Two-electron density-matrix bounds for NaBe, (3e, 8o)

The bond length is set to 2.91 Å. H is the Coulomb Hamiltonian of 3 electrons in the 8 natural orbitals of a ²A₁ CASSCF/cc-pVDZ solution, with 6 inner orbitals (4 a₁, 1 b₁, 1 b₂) kept full. This finite model is defined by its integrals in double precision, and its lower bounds say nothing about the continuum.

Orbitals (C2v labels; main atomic weights; outer means beyond the valence shells):
1 (a₁): σ; Be 2s 85%, Na 3s 13%
2 (a₁): mixed σ; Na 3s 71%, Be 2p 16%
3 (a₁): σ*; Be 2p 81%, Na 3s 14%
4 (b₁), 5 (b₂): Be 2pπ
6 (a₁): partly outer Be sσ
7 (b₁), 8 (b₂): partly outer π

The determinant Φ with occupations |21000000⟩ and unpaired spins up lies at −176.4181 hartree. E is H's lowest doublet eigenvalue, in millihartree (mEh) from there, and −E will be called the correlation energy. How closely does each positivity condition bound E, and what does it forbid?

Energy bounds are rounded outwards (lower ones down, upper ones up). The gaps and percentages that follow come from the printed numbers, and are rounded up where marked ≤ and down where marked ≥.

⟨H⟩ is linear in the one- and two-electron density matrices (the moments), so its minimum under conditions that every state obeys is a lower bound, here certified in interval arithmetic. The minimizing moments are called the optimum. With annihilators a, occupations n = a†a and their total N, ⟨B†B⟩ ≥ 0 for any linear combination B of monomials aa (D), a†a† (Q) or a†a (G). For aaa (T1) or a†aa (T2), the three-electron terms cancel in ⟨B†B + BB†⟩ ≥ 0. With S_z = S = 1/2, the sum rules are ⟨X(N↑ − 2)⟩ = ⟨X(N↓ − 1)⟩ = ⟨XS₊⟩ = 0 for X = 1 or a†a. They fix 1 ↑↑, 2 ↑↓ and 0 ↓↓ electron pairs, and 15, 42 and 21 hole pairs. The 876 distinct moments fill blocks of these sizes.
operators | A₁ | A₂ | B₁ | B₂
D, Q, ΔS_z = 0 | 24 | 8 | 16 | 16
D, Q, ΔS_z = ±1 | 8 | 4 | 8 | 8
G, ΔS_z = 0 | 48 | 16 | 32 | 32
G, ΔS_z = ±1 | 24 | 8 | 16 | 16
T1, ΔS_z = ±1/2 | 64 | 48 | 56 | 56
T1, ΔS_z = ±3/2 | 12 | 16 | 14 | 14
T2, ΔS_z = ±1/2 | 224 | 144 | 184 | 184
T2, ΔS_z = ±3/2 | 64 | 48 | 56 | 56

H couples Φ by V = 70 mEh to a function with occupations |01020000⟩ that lies Δ = 349 above it, so those two alone reach about Δ/2 − √(V² + Δ²/4) = −14. Full CI (52 ²A₁ functions) gives a state Ψ with the leading weights |21000000⟩ 0.893, |01020000⟩ 0.025, |01002000⟩ 0.025, |11100000⟩ 0.020, |01200000⟩ 0.014, |10010010⟩ 0.0040 and occupations 1.822, 0.988, 0.059, 0.057, 0.057, 0.006, 0.006, 0.006. Ψ proves E ≤ −50.1223 and is numerically exact, so a lower bound's gap to that is its own slack. Among cheaper upper bounds, CISD (34 functions) gives −49.49, with excitations counted by orbital occupations.

In the ladder, Pauli caps each spin orbital at one electron. An eigenvalue is the least value of a condition's mean square over B with coefficients of norm 1, and the last column has those below −10⁻⁵ of the next two conditions, at each optimum.
conditions | E ≥ | gap | gap over −E | seconds | eigenvalues
D | −94.5 | 44.3777 | 89% | 0.3 | Q −0.27, G −0.41
D+Pauli | −94.5 | 44.3777 | 89% | 0.3 | Q −0.27, G −0.41
DQ | −72.3 | 22.1777 | 44% | 0.4 | G −0.083, T1 −0.079
DG | −50.519 | 0.3967 | 0.79% | 0.5 | T1 −0.00007
DQG | −50.519 | 0.3967 | 0.79% | 0.6 | T1 −0.00007, T2 −0.0018
DQG+T1 | −50.519 | 0.3967 | 0.79% | 0.9 | T2 −0.0017
DQG+T2 | −50.1225 | 0.0002 | ≤ 0.00040% | 6.4 | –
DQG+T1+T2 | −50.1225 | 0.0002 | ≤ 0.00040% | 6.9 | –

The D+Pauli optimum violates Q, for example on orbitals 1 [σ] and 2 [mixed σ]. Take B₁ = a†₂↑a†₂↓ and B₂ = a†₁↑a†₁↓.
rounded mean of | Ψ | D+Pauli
B₁†B₁ = (1−n₂↑)(1−n₂↓) = 1 − n₂↑ − n₂↓ + n₂↑n₂↓ | 0.017 | 0.240
B₂†B₂ = (1−n₁↑)(1−n₁↓) = 1 − n₁↑ − n₁↓ + n₁↑n₁↓ | 0.071 | 0.172
B₁†B₂ = a₂↓a₂↑a†₁↑a†₁↓ = a†₁↑a†₁↓a₂↓a₂↑ | 0.000 | −0.371
In the last column the cross term's size exceeds the Cauchy–Schwarz limit √(0.240×0.172) = 0.203. For B = B₁ + B₂, ⟨B†B⟩ = 0.240 + 0.172 − 2×0.371 = −0.330, against 0.088 in Ψ. In all, Q closes 50% of the D+Pauli gap. Imposing this 2×2 block alone gives E ≥ −90.1, or 20% of the gain from Q. All of Q on these 2 orbitals gives E ≥ −89.9, or 21% of that gain.

The DQ optimum violates G, for example on orbital 1 [σ]. For B = a†₁↑a₁↓, B†B = (1−n₁↑)n₁↓ = n₁↓ − n₁↑n₁↓ has the mean 0.006 in Ψ, but −0.044 in that optimum. In all, G closes 98% of the DQ gap. Imposing this inequality alone gives E ≥ −69.20, or 14% of the gain from G.

Q adds next to nothing to DG.

T1 adds next to nothing to DQG.

The DQG optimum violates T2, for example on orbitals 1 [σ], 2 [mixed σ], 4 [Be 2pπ] and 7 [partly outer π]. Take B₁ = a†₄↓a₂↑a₁↑ and B₂ = a†₄↓a₇↑a₄↑ (braces are anticommutators).
rounded mean of | Ψ | DQG
{B₁†, B₁} = n₁↑n₂↑(1−n₄↓) + (1−n₁↑)(1−n₂↑)n₄↓ = n₄↓ + n₁↑n₂↑ − n₁↑n₄↓ − n₂↑n₄↓ | 0.8969 | 0.8968
{B₂†, B₂} = n₄↑(1−n₄↓)n₇↑ + (1−n₄↑)n₄↓(1−n₇↑) | 0.0005 | 0.0003
{B₁†, B₂} = [(1−n₄↓) + n₄↓]a†₁↑a†₂↑a₇↑a₄↑ = a†₁↑a†₂↑a₇↑a₄↑ | −0.0205 | −0.0259
In the last column the cross term's size exceeds the Cauchy–Schwarz limit √(0.8968×0.0003) = 0.0164. For B = B₁ + 23B₂, ⟨B†B + BB†⟩ = 0.8968 + 529×0.0003 − 46×0.0259 = −0.1359, against 0.2184 in Ψ. In all, T2 closes 99.9% of the DQG gap. Imposing this 2×2 block alone gives E ≥ −50.513, or 1.5% of the gain from T2. All of T2 on these 4 orbitals gives E ≥ −50.446, or 18% of that gain.

T2 closes 99.9% of the DQG+T1 gap. Its eigenvalue −0.0017 at that optimum belongs to B = 0.70 a†₁↑a₂↑a₁↓ − 0.22 n₁↑a₁↓ + 0.22 n₂↑a₁↓ + 0.21 a†₄↑a₄↓a₂↑ + 0.21 a†₅↑a₅↓a₂↑ + …

The optima's moments, here and above, are uncertified. In this selection, n with no arrow counts both spins, and S is an orbital's spin.
rounded mean of | Ψ | DQG+T1+T2 | DQG+T1 | DQG | DQ
n₁ | 1.822 | 1.822 | 1.820 | 1.820 | 1.797
n₂ | 0.988 | 0.988 | 0.986 | 0.986 | 0.867
n₃ | 0.059 | 0.059 | 0.059 | 0.059 | 0.077
n₄, n₅ | 0.057 | 0.057 | 0.058 | 0.058 | 0.097
n₆ | 0.006 | 0.006 | 0.007 | 0.007 | 0.020
n₇, n₈ | 0.006 | 0.006 | 0.006 | 0.006 | 0.023
a†₄↑a†₄↓a₁↓a₁↑ | −0.149 | −0.149 | −0.150 | −0.150 | −0.199
a†₃↑a†₃↓a₁↓a₁↑ | −0.113 | −0.113 | −0.113 | −0.113 | −0.104
a†₆↑a†₆↓a₁↓a₁↑ | −0.028 | −0.028 | −0.029 | −0.029 | −0.074
S₂·S₃ | −0.010 | −0.010 | −0.011 | −0.011 | −0.025
S₁·S₂ | −0.010 | −0.010 | −0.010 | −0.010 | 0.030

So −50.1225 ≤ E ≤ −50.1223. CISD provably holds at least 49.49/50.519 ≥ 97.9% of the correlation energy by DQG, and 49.49/50.1225 ≥ 98.7% by DQG+T1+T2.